Confining the equilibrium size of ¹A₁ in two electrons on three charges 1/2 (isosceles triangle with apex angle 30°)

Two electrons move in the continuum around fixed point charges: X(1) and X(3) are each a distance R from X(2), at an angle of 30°. In atomic units Ĥ = h₁ + h₂ + 1/r₁₂ + C/R, with h = −∇²/2 − (1/2)/r_X(1) − (1/2)/r_X(2) − (1/2)/r_X(3). Here C/R is the centres' exact repulsion, so C is (1/4)/0.518 + 2·(1/4)/1 ≈ 0.983. The point group is C2v, with X(1) at (0, 0.26, −0.32)R, X(2) at (0, 0, 0.64)R and X(3) at (0, −0.26, −0.32)R. E(R) is the lowest level in ¹A₁ (totally symmetric). Where is its minimum, with the shape held fixed?

Bounds are rounded outwards (lower ones down, upper ones up), C is rounded down in the bound for small R, and each chord's constant term comes from its rounded slope. Gaps and percentages come from the printed numbers, and the gaps are rounded up.

At each size, h is replaced by certified lower bounds on its levels, and 1/r₁₂ by the smaller (Q r₁₂ Q)⁻¹ on a set Q of orbital pairs. That is Bazley's lower bound on E, and it also gives a ρ below the next level. A normalized ψ of K correlated Gaussians gives the upper bound λ, with residual r = (Ĥ − λ)ψ. For a shift c that makes Ĥ + c positive, (Ĥ − E)(Ĥ − ρ)/(Ĥ + c) ≥ 0. This weighted form of Temple's inequality puts E within the gap μ(ρ + c)/(ρ − λ) of λ, for a certified μ ≥ ⟨r|(Ĥ + c)⁻¹|r⟩, rounded up far enough to cover the rounding of λ. An uncertified scan with a small basis locates the well and guides the choice of sizes. At R = 2.62, where ρ = −0.295 and c = 1.615:

K | λ | weighted gap
8 | −0.4335 | 0.00630·1.32/0.1385 ≤ 0.0601
16 | −0.4362 | 0.00123·1.32/0.1412 ≤ 0.0115
32 | −0.43670 | 0.000202·1.32/0.14170 ≤ 0.00189
64 | −0.436771 | 2.25×10⁻⁵·1.32/0.141771 ≤ 0.000210
128 | −0.4367787 | 2.49×10⁻⁶·1.32/0.1417787 ≤ 0.0000232
256 | −0.43677951 | 3.21×10⁻⁷·1.32/0.14177951 ≤ 0.00000299

The well's lowest upper bound is U = −0.43677951, at R = 2.62. Other sizes, each with its own c, can do with fewer Gaussians where they lie well above that:

R | Bazley | ρ | K | λ | weighted gap | best lower bound L | seconds
1.3 | −0.3287 | −0.120 | 16 | −0.3160 | 0.00111·1.874/0.1960 ≤ 0.0107 | −0.3267 | 14
2.15 | −0.4399 | −0.272 | 64 | −0.429493 | 2.06×10⁻⁵·1.461/0.157493 ≤ 0.000192 | −0.429685 | 13
2.47 | −0.4449 | −0.290 | 128 | −0.4361778 | 2.19×10⁻⁶·1.363/0.1461778 ≤ 0.0000205 | −0.4361983 | 22
2.575 | −0.4451 | −0.294 | 256 | −0.43672779 | 2.61×10⁻⁷·1.335/0.14272779 ≤ 0.00000245 | −0.43673024 | 56
2.606 | −0.4450 | −0.294 | 256 | −0.43677429 | 2.49×10⁻⁷·1.319/0.14277429 ≤ 0.00000231 | −0.43677660 | 60
2.62 | −0.4450 | −0.295 | 256 | −0.43677951 | 3.21×10⁻⁷·1.32/0.14177951 ≤ 0.00000299 | −0.43678250 | 65
2.635 | −0.4449 | −0.295 | 256 | −0.43677465 | 3.34×10⁻⁷·1.322/0.14177465 ≤ 0.00000312 | −0.43677777 | 69
2.66 | −0.4448 | −0.296 | 256 | −0.43674322 | 3.10×10⁻⁷·1.305/0.14074322 ≤ 0.00000288 | −0.43674610 | 75
2.75 | −0.4443 | −0.299 | 128 | −0.4364061 | 2.11×10⁻⁶·1.294/0.1374061 ≤ 0.0000199 | −0.4364260 | 29
3.1 | −0.4395 | −0.303 | 64 | −0.432553 | 2.42×10⁻⁵·1.21/0.129553 ≤ 0.000227 | −0.432780 | 19
4.5 | −0.4062 | −0.303 | 32 | −0.40222 | 0.000240·0.859/0.09922 ≤ 0.00208 | −0.40430 | 15
9.5 | −0.3270 | −0.285 | 8 | −0.3244 | 0.00313·0.632/0.0394 ≤ 0.0503 | −0.3270 | 16
20 | −0.2801 | −0.254 | 8 | −0.2786 | 0.00157·0.637/0.0246 ≤ 0.0407 | −0.2801 | 34

Scaling lengths by R turns R²Ĥ into a kinetic energy plus R times a fixed potential, so R²E is concave and lies above its chords. Between sizes a and b, R²(E − U) is therefore at least its own chord less |U|(R − a)(b − R). Give each size with L > U the reach w = R√((L − U)/|U|), rounded down. By Cauchy–Schwarz, E stays above U between two sizes whose reaches add up to more than the step between them:

R | L − U | w | w + next w, against the step
1.3 | 0.11007951 | 0.652 | 0.926 > 0.85
2.15 | 0.00709451 | 0.274 | 0.3641 > 0.32
2.47 | 0.00058121 | 0.0901 | 0.1174 > 0.105
2.575 | 0.00004927 | 0.0273 | 0.03402 > 0.031
2.606 | 0.00000291 | 0.00672 | —
2.62 | −0.00000299 | no reach | —
2.635 | 0.00000174 | 0.00525 | 0.02845 > 0.025
2.66 | 0.00003341 | 0.0232 | 0.1014 > 0.09
2.75 | 0.00035351 | 0.0782 | 0.3742 > 0.35
3.1 | 0.00399951 | 0.296 | 1.516 > 1.4
4.5 | 0.03247951 | 1.22 | 5.98 > 5
9.5 | 0.10977951 | 4.76 | 16.66 > 10.5
20 | 0.15667951 | 11.9 | —

For small R, uniting the centres and dropping the electrons' repulsion (1s², charge 3/2) gives E ≥ −2.25 + 0.9829/R, which is at least −0.29 up to R = 0.5. Its reach there is 0.289, and 0.941 > 0.8 joins it to R = 1.3. For large R, the lowest level of h is above −0.2041 at R = 20 and never falls on stretching (Lieb and Simon), so from there on E ≥ −0.4082 > U. Over all R, then, E is lowest between R = 2.606 and 2.635 (±0.55%). The chords there, rounded down to R²E ≥ 2.98972711 − 2.28548737R and 3.00967904 − 2.29310261R, keep E above −0.4367834 and −0.4367841, so that minimum is in [−0.4367841, −0.43677951]. The minimum is between 0.18677951 and 0.1867841 below separated centres with one 1s electron on a charge 1/2 and one 1s electron on another charge 1/2 (−1/8 − 1/8 = −0.25), a depth known to ±0.0012%. Other ways of breaking up, or of changing shape, may lie lower. Bazley's bounds alone first exceed U at R = 1.3 and 4.5, going outwards.